Moment hierarchy for the spin-1/2 XY model on the anisotropic kagome lattice, J = (1, 0.6)

Spins 1/2 with Pauli matrices X, Y, Z sit on the infinite anisotropic kagome lattice. Its 2D cell has three sites (A, B1, B2), and B1(0,1) is B1 shifted by (0,1) cells. Each cell's six bonds form two symmetry classes:
class 1, J₁ = 1: A–B1, A–B1(0,1), A–B2, A–B2(−1,1) (making a connected net)
class 2, J₂ = 0.6: B1–B2, B1–B2(−1,0) (making chains)
H = Σ J (XᵢXⱼ + YᵢYⱼ) counts each bond once. Bound the ground-state energy per site, e.

Bounds and proved ranges are rounded outwards (lower ends down, upper ends up), and a tiny safety margin can shift even round values. Gaps and percentages come from the printed numbers.

Let t₁, t₂ be the means of ⟨XX + YY⟩ over each class. Then e = (4/3)t₁ + 0.4 t₂. Averaged over spin rotations about z, a bond has ⟨XX⟩ = ⟨YY⟩ = t/2. Squares give a first bound. Products are symmetrized, so that anticommuting strings cancel, and a string outside H is bounded by ±1.
Call A site 0 and B1, B2, B1(0,1), B2(−1,1) sites 1 to 4, with T₁ = X₀X₁+X₀X₂+X₀X₃+X₀X₄+Y₀Y₁+Y₀Y₂+Y₀Y₃+Y₀Y₄. For V = 5.2 + T₁,
  0 ≤ V² = 27.04 + 10.4 T₁ + T₁².
On average T₁ = 4t₁ and T₁² ≤ 32 + 4t₂, so 41.6 t₁ + 4t₂ ≥ −59.04.
Call B1 site 0 and A, A(0,−1), B2, B2(−1,0) sites 1 to 4, with T₁ = X₀X₁+X₀X₂+Y₀Y₁+Y₀Y₂ and T₂ = X₀X₃+X₀X₄+Y₀Y₃+Y₀Y₄. For V = 5.2 + T₁ + T₂,
  0 ≤ V² = 27.04 + 10.4 T₁ + 10.4 T₂ + T₁² + 2T₁T₂ + T₂².
On average T₁ = 2t₁, T₂ = 2t₂, T₁² ≤ 12, T₁T₂ ≤ 4 + 2t₁ and T₂² ≤ 12, so 24.8 t₁ + 20.8 t₂ ≥ −59.04.
Multiplying by 0.02325 and 0.01476 and adding gives e ≥ −2.24412 + R, with the remainder R = 0.00009 t₁ − 0.000008 t₂ (rounded away from zero). Since t₁ ≥ −2 and t₂ ≤ 2, R ≥ −0.0002. So e ≥ −2.2444.

Any state bounds e from above. These repeat a unit along the given cell vectors, perhaps with commuting or disjoint gates on top, so that interval arithmetic can evaluate them on the infinite lattice.
optimized unit | repeated by | e ≤
three unentangled spins | (1,0) (0,1) | −0.9555
three spins with 6 commuting gates exp(−iθSᶻSᶻ), one a bond, in local axes | (1,0) (0,1) | −1.1355
one 12-site cluster | (2,−2) (1,1) | −1.1108
one 12-site cluster joined by two 4-site gates | (2,−2) (1,1) | −1.1644

The matrix ⟨P†Q⟩ over any list of operators is positive semidefinite in every state. A ground state averaged over symmetries keeps its energy, so entries can be equated under translations and 4 point operations, and many vanish or coincide by spin symmetries and time reversal. Optimizing over the remaining entries, or moments, is a semidefinite program, whose dual certificate is verified in interval arithmetic. Lists are centred on A and B1, with 1 included, and reach is the sum of an operator's sites' distances from the centre, in bonds. For example, with A, B1, B2, B1(0,1) as sites 0 to 3, the matrix's real part includes
P \ Q | X₀ | X₁ | X₂ | iZ₀Y₂ | iZ₀Y₃
X₀ | 1 | (1/2)t₁ | (1/2)t₁ | (1/2)t₁ | (1/2)t₁
X₁ | (1/2)t₁ | 1 | (1/2)t₂ | 0 | 0
X₂ | (1/2)t₁ | (1/2)t₂ | 1 | −⟨Z₀Z₂⟩ | 0
iZ₀Y₂ | (1/2)t₁ | 0 | −⟨Z₀Z₂⟩ | 1 | ⟨Y₂Y₃⟩
iZ₀Y₃ | (1/2)t₁ | 0 | 0 | ⟨Y₂Y₃⟩ | 1

rung | operators added (how many at each centre) | moments | e ≥ | relative gap to −1.1644 | uncertified t₁, t₂ | seconds
1 | X, Y, Z to reach 1 (15+15); H's own bond strings to reach 1 (8+8) | 14 | −1.3556 | 16% | −0.83, −0.61 | <0.1
2 | X, Y, Z to reach 3 (81+81); H's own bond strings to reach 4 (36+36) | 200 | −1.3334 | 15% | −1.00, 0.00 | <0.1
3 | other Pauli strings on bonds to reach 3 (98+98) | 490 | −1.2667 | 8.8% | −1.02, 0.24 | 0.2
4 | products of spins two steps apart to reach 2 (108+108) | 992 | −1.2243 | 5.1% | −1.02, 0.35 | 0.6
5 | three-spin products to reach 2 (162+162) | 1294 | −1.1997 | 3.0% | −1.10, 0.66 | 2
6 | other Pauli strings on bonds to reach 5 (238+238); three-spin products to reach 4 (594+594) | 6993 | −1.1916 | 2.3% | −1.09, 0.64 | 77
Three-spin products live on connected triples.

Starting from rung 5's −1.1997, each group of operators is either dropped or extended by one shell, and the extensions' gains were used to choose rung 6:
operators | e ≥ if dropped | next reach (how many) | moments | e ≥ if extended
X, Y, Z | −1.2028 | 4 (135+135) | 2078 | −1.1986
H's own bond strings | −1.2000 | 5 (68+68) | 1631 | −1.1996
other Pauli strings on bonds | −1.2035 | 4 (126+126) | 1538 | −1.1987
products of spins two steps apart | −1.2027 | 3 (180+180) | 2057 | −1.1990
three-spin products | −1.2243 | 3 (378+378) | 1624 | −1.1965
Dropping three-spin products costs most, 0.0246 or 70% of that rung's gap. Of the extensions that were run, that of three-spin products gains most, 0.0032 or 9.1% of that rung's gap. Adding other Pauli strings on bonds gained 0.0667 at first, but only 0.0038 of that is lost by dropping them now.

Rung 6 raises the −2.2444 worked out above to −1.1916, with a separate certificate that isn't printed. So −1.1916 ≤ e ≤ −1.1644, which is 0.2089 to 0.2361 below the unentangled state's −0.9555. Diagonalizing 12 sites with periods (2,−2) (1,1) gives an uncertified −1.1942, which the lower bound rules out for the infinite lattice. Minimizing and maximizing a mean under rung 5 and e ≤ −1.1644 bounds it too.
symmetry-averaged mean | rung 6, uncertified | best trial state | proved range
t₁ | −1.086 | −1.091 | −1.160 to −0.757
t₂ | 0.640 | 0.725 | −0.387 to 0.953
XX on A–B1(1,0) (2 steps) | −0.285 | not run | −0.471 to 0.321
XX on A–A(0,1) (2 steps) | 0.338 | not run | −0.064 to 0.490
XX on A–A(1,0) (3 steps) | 0.248 | not run | −0.517 to 0.568
XX on A–B1(−1,0) (3 steps) | −0.281 | not run | −0.572 to 0.556
XX on A–A(1,1) (4 steps) | 0.264 | not run | not run

At other values of J₂, rung 5 and a state with commuting gates, its repeating unit and angles chosen afresh for each row, give these bounds, beside the rung's uncertified means:
J₂ | e ≥ | e ≤ | relative gap | t₁ | t₂ | XX on A–B1(1,0)
0 | −1.5465 | −1.4948 | 3.5% | −1.16 | 0.98 | −0.42
0.2 | −1.4197 | −1.3696 | 3.7% | −1.16 | 0.92 | −0.40
0.4 | −1.3025 | −1.2457 | 4.6% | −1.14 | 0.84 | −0.37
0.8 | −1.2173 | −1.0584 | 15% | −0.73 | −0.45 | 0.03
1 | −1.2897 | −1.0930 | 18% | −0.64 | −0.64 | 0.04
1.4 | −1.5159 | −1.3041 | 16% | −0.41 | −1.03 | 0.01